A sum of squares for a Heisenberg magnet on a square with a triangular roof

Site i has spin sᵢ and spin vector Sᵢ (ħ = 1). Enclose the lowest eigenvalue E₀ of
  (a) H = 2S₁·S₂ + S₁·S₄ + 2S₁·S₅ + S₂·S₃ + 2S₂·S₅ + S₃·S₄, with all spins 1/2
  (b) H = 2S₁·S₂ + 3S₁·S₄ + 2S₁·S₅ + 3S₂·S₃ + 2S₂·S₅ + S₃·S₄, with all spins 1/2

Bounds are rounded outwards (lower ones down, upper ones up). Percentages come from the rounded numbers as printed.

(a) The aim is to write the energy as a constant plus squares A†A, whose means cannot be negative. Write [i j] for 4Sᵢ·Sⱼ. For spins ½, [i j]² = 3 − 2[i j] and [i j][j k] + [j k][i j] = 2[i k]. H is unchanged by the site permutation (1 2)(3 4). Average the ground state over the group that this generates, and write ≃ between operators that then have equal means. Let K = 4H ≃ 2[1 2] + 2[1 4] + 4[1 5] + [3 4], and take
  A₁ = 10 + 3[1 2] − 3[1 3] + 3[1 5] + 3[2 5] − [3 4] − 2[3 5]
    A₁² = 223 + 60[1 2] − 90[1 3] + 72[1 5] + 60[2 5] − 22[3 4] − 66[3 5] − 30[2 3] − 6[1 2][3 4] − 12[1 2][3 5] − 18[1 3][2 5] + 6[1 4] − 6[1 5][3 4] − 6[2 5][3 4] + 4[4 5] ≃ 223 + 60[1 2] − 90[1 3] + 132[1 5] − 22[3 4] − 62[3 5] − 24[1 4] − 6[1 2][3 4] − 12[1 2][3 5] − 18[1 3][2 5] − 12[1 5][3 4]
  A₂ = 8 + 2[1 2] + 3[1 4] + 2[1 5] + 3[2 4] + [3 4] + 2[4 5]
    A₂² = 157 + 42[1 2] + 50[1 4] + 36[1 5] + 42[2 4] + 14[3 4] + 36[4 5] + 20[2 5] + 4[1 2][3 4] + 8[1 2][4 5] + 6[1 3] + 12[1 5][2 4] + 4[1 5][3 4] + 6[2 3] + 4[3 5] ≃ 157 + 42[1 2] + 56[1 4] + 56[1 5] + 48[1 3] + 14[3 4] + 40[3 5] + 4[1 2][3 4] + 8[1 2][3 5] + 12[1 3][2 5] + 4[1 5][3 4]
  A₃ = 13 + 3[2 3] + [2 5] + 3[3 4]
    A₃² = 226 + 60[2 3] + 24[2 5] + 60[3 4] + 6[3 5] + 18[2 4] + 6[2 5][3 4] ≃ 226 + 60[1 4] + 24[1 5] + 60[3 4] + 6[3 5] + 18[1 3] + 6[1 5][3 4]
Let W = 2A₁² + 3A₂² + 2A₃², and compare it with the energy term by term:
operator | coefficient in W | in 120K
[1 2] | 2·60 + 3·42 = 246 | 240
[1 4] | 2·(−24) + 3·56 + 2·60 = 240 | 240
[1 5] | 2·132 + 3·56 + 2·24 = 480 | 480
[3 4] | 2·(−22) + 3·14 + 2·60 = 118 | 120
[1 3] | 2·(−90) + 3·48 + 2·18 = 0 | 0
[3 5] | 2·(−62) + 3·40 + 2·6 = 8 | 0
[1 2][3 4] | 2·(−6) + 3·4 = 0 | 0
[1 2][3 5] | 2·(−12) + 3·8 = 0 | 0
[1 3][2 5] | 2·(−18) + 3·12 = 0 | 0
[1 5][3 4] | 2·(−12) + 3·4 + 2·6 = 0 | 0
1 | 2·223 + 3·157 + 2·226 = 1369 | 0
So 120K ≃ W − 1369 − 6[1 2] + 2[3 4] − 8[3 5]. As ⟨W⟩ ≥ 0 and each bracket is −3 or 1, 4E₀ ≥ (−1369 − 6 − 6 − 8)/120 = −11.575.

For an upper bound, take 2a − b − c − d, where a = (1,2)(3,4), b = (1,4)(2,3), c = (1,4)(2,5), d = (1,5)(2,3) are products of singlets (↑↓ − ↓↑)/√2, with the free spin up. Between two of them, Sᵢ·Sⱼ is −3/4 or 3/4 times the overlap if their bonds link i to j in an odd or even number of steps, and otherwise 0. So
  ⟨a|H|a⟩ = (3/4)(−2 − 1) = −9/4
  ⟨a|b⟩ = −1/2, ⟨a|H|b⟩ = (−3/8)(−2 − 1 − 1 − 1) = 15/8
  ⟨a|c⟩ = −1/4, ⟨a|H|c⟩ = (−3/16)(−2 − 1 + 2 − 1 − 2 − 1) = 15/16
  ⟨a|d⟩ = −1/4, ⟨a|H|d⟩ = (−3/16)(−2 − 1 − 2 − 1 + 2 − 1) = 15/16
  ⟨b|H|b⟩ = (3/4)(−1 − 1) = −3/2
  ⟨b|c⟩ = 1/2, ⟨b|H|c⟩ = (3/8)(−1 − 1 − 2) = −3/2
  ⟨b|d⟩ = 1/2, ⟨b|H|d⟩ = (3/8)(−1 − 2 − 1) = −3/2
  ⟨c|H|c⟩ = (3/4)(−1 − 2) = −9/4
  ⟨c|d⟩ = 1/4, ⟨c|H|d⟩ = (3/16)(2 − 1 − 2 − 1 − 2 + 1) = −9/16
  ⟨d|H|d⟩ = (3/4)(−2 − 1) = −9/4
and ⟨H⟩ = [4·(−9/4) − 4·(15/8) − 4·(15/16) − 4·(15/16) − 3/2 + 2·(−3/2) + 2·(−3/2) − 9/4 + 2·(−9/16) − 9/4]/[4 − 4·(−1/2) − 4·(−1/4) − 4·(−1/4) + 1 + 2·(1/2) + 2·(1/2) + 1 + 2·(1/4) + 1] = −11/4 = −2.75.

Hence −2.8938 ≤ E₀ ≤ −2.75, a gap of 5.2% of the trial energy's depth below the spectrum's mean (at 0). Numerically (uncertified) E₀ ≈ −2.7500, so the lower bound has all of the slack.

(b) Average as before. Let K = 4H ≃ 2[1 2] + 6[1 4] + 4[1 5] + [3 4], and take
  A₁ = 22 + 4[1 2] − 3[1 3] + 3[1 4] + 3[1 5] + 4[2 3] − 4[3 5]
    A₁² = 709 + 120[1 2] − 142[1 3] + 114[1 4] + 138[1 5] + 120[2 3] − 226[3 5] + 24[2 4] − 8[2 5] − 32[1 2][3 5] − 18[3 4] + 18[4 5] + 24[1 4][2 3] − 24[1 4][3 5] + 24[1 5][2 3] ≃ 709 + 120[1 2] − 118[1 3] + 234[1 4] + 130[1 5] − 208[3 5] − 32[1 2][3 5] − 18[3 4] + 24[1 4][2 3] − 24[1 4][3 5] + 24[1 5][2 3]
  A₂ = 12 + [1 2] + 6[1 4] + 9[1 5] − 2[2 3] + [2 5] + 5[3 5] + 10[4 5]
    A₂² = 888 + 40[1 2] + 252[1 4] + 176[1 5] − 46[2 3] + 20[2 5] + 66[3 5] + 148[4 5] + 32[2 4] + 86[1 3] + 10[1 2][3 5] + 20[1 2][4 5] − 24[1 4][2 3] + 12[1 4][2 5] + 60[1 4][3 5] − 36[1 5][2 3] − 40[2 3][4 5] + 100[3 4] ≃ 888 + 40[1 2] + 206[1 4] + 196[1 5] + 214[3 5] + 118[1 3] + 30[1 2][3 5] − 24[1 4][2 3] − 24[1 5][2 3] + 20[1 4][3 5] + 100[3 4]
Let W = A₁² + A₂²:
operator | in W | in 80K
[1 2] | 120 + 40 = 160 | 160
[1 4] | 234 + 206 = 440 | 480
[1 5] | 130 + 196 = 326 | 320
[3 4] | −18 + 100 = 82 | 80
[1 3] | −118 + 118 = 0 | 0
[3 5] | −208 + 214 = 6 | 0
[1 2][3 5] | −32 + 30 = −2 | 0
[1 4][2 3] | 24 − 24 = 0 | 0
[1 4][3 5] | −24 + 20 = −4 | 0
[1 5][2 3] | 24 − 24 = 0 | 0
1 | 709 + 888 = 1597 | 0
So 80K ≃ W − 1597 + 40[1 4] − 6[1 5] − 2[3 4] − 6[3 5] + 2[1 2][3 5] + 4[1 4][3 5]. Thus 4E₀ ≥ (−1597 − 120 − 6 − 2 − 6 − 6 − 12)/80 = −21.8625.

For an upper bound, take 5a + b + c, where a = (1,4)(2,3), b = (1,3)(4,5), c = (2,4)(3,5). So
  ⟨a|H|a⟩ = (3/4)(−3 − 3) = −9/2
  ⟨a|b⟩ = −1/4, ⟨a|H|b⟩ = (−3/16)(2 − 3 + 2 − 3 + 2 + 1) = −3/16
  ⟨a|c⟩ = −1/4, ⟨a|H|c⟩ = (−3/16)(2 − 3 + 2 − 3 + 2 + 1) = −3/16
  ⟨b|H|b⟩ = (3/4)(0) = 0
  ⟨b|c⟩ = 1/4, ⟨b|H|c⟩ = (3/16)(2 − 3 + 2 − 3 + 2 + 1) = 3/16
  ⟨c|H|c⟩ = (3/4)(0) = 0
and ⟨H⟩ = [25·(−9/2) + 10·(−3/16) + 10·(−3/16) + 2·(3/16)]/[25 + 10·(−1/4) + 10·(−1/4) + 1 + 2·(1/4) + 1] = −5.15.

Hence −5.4657 ≤ E₀ ≤ −5.15, a gap of 6.1% of the trial energy's depth below the spectrum's mean (at 0). Numerically E₀ ≈ −5.1580, so the lower bound has 97% of the slack.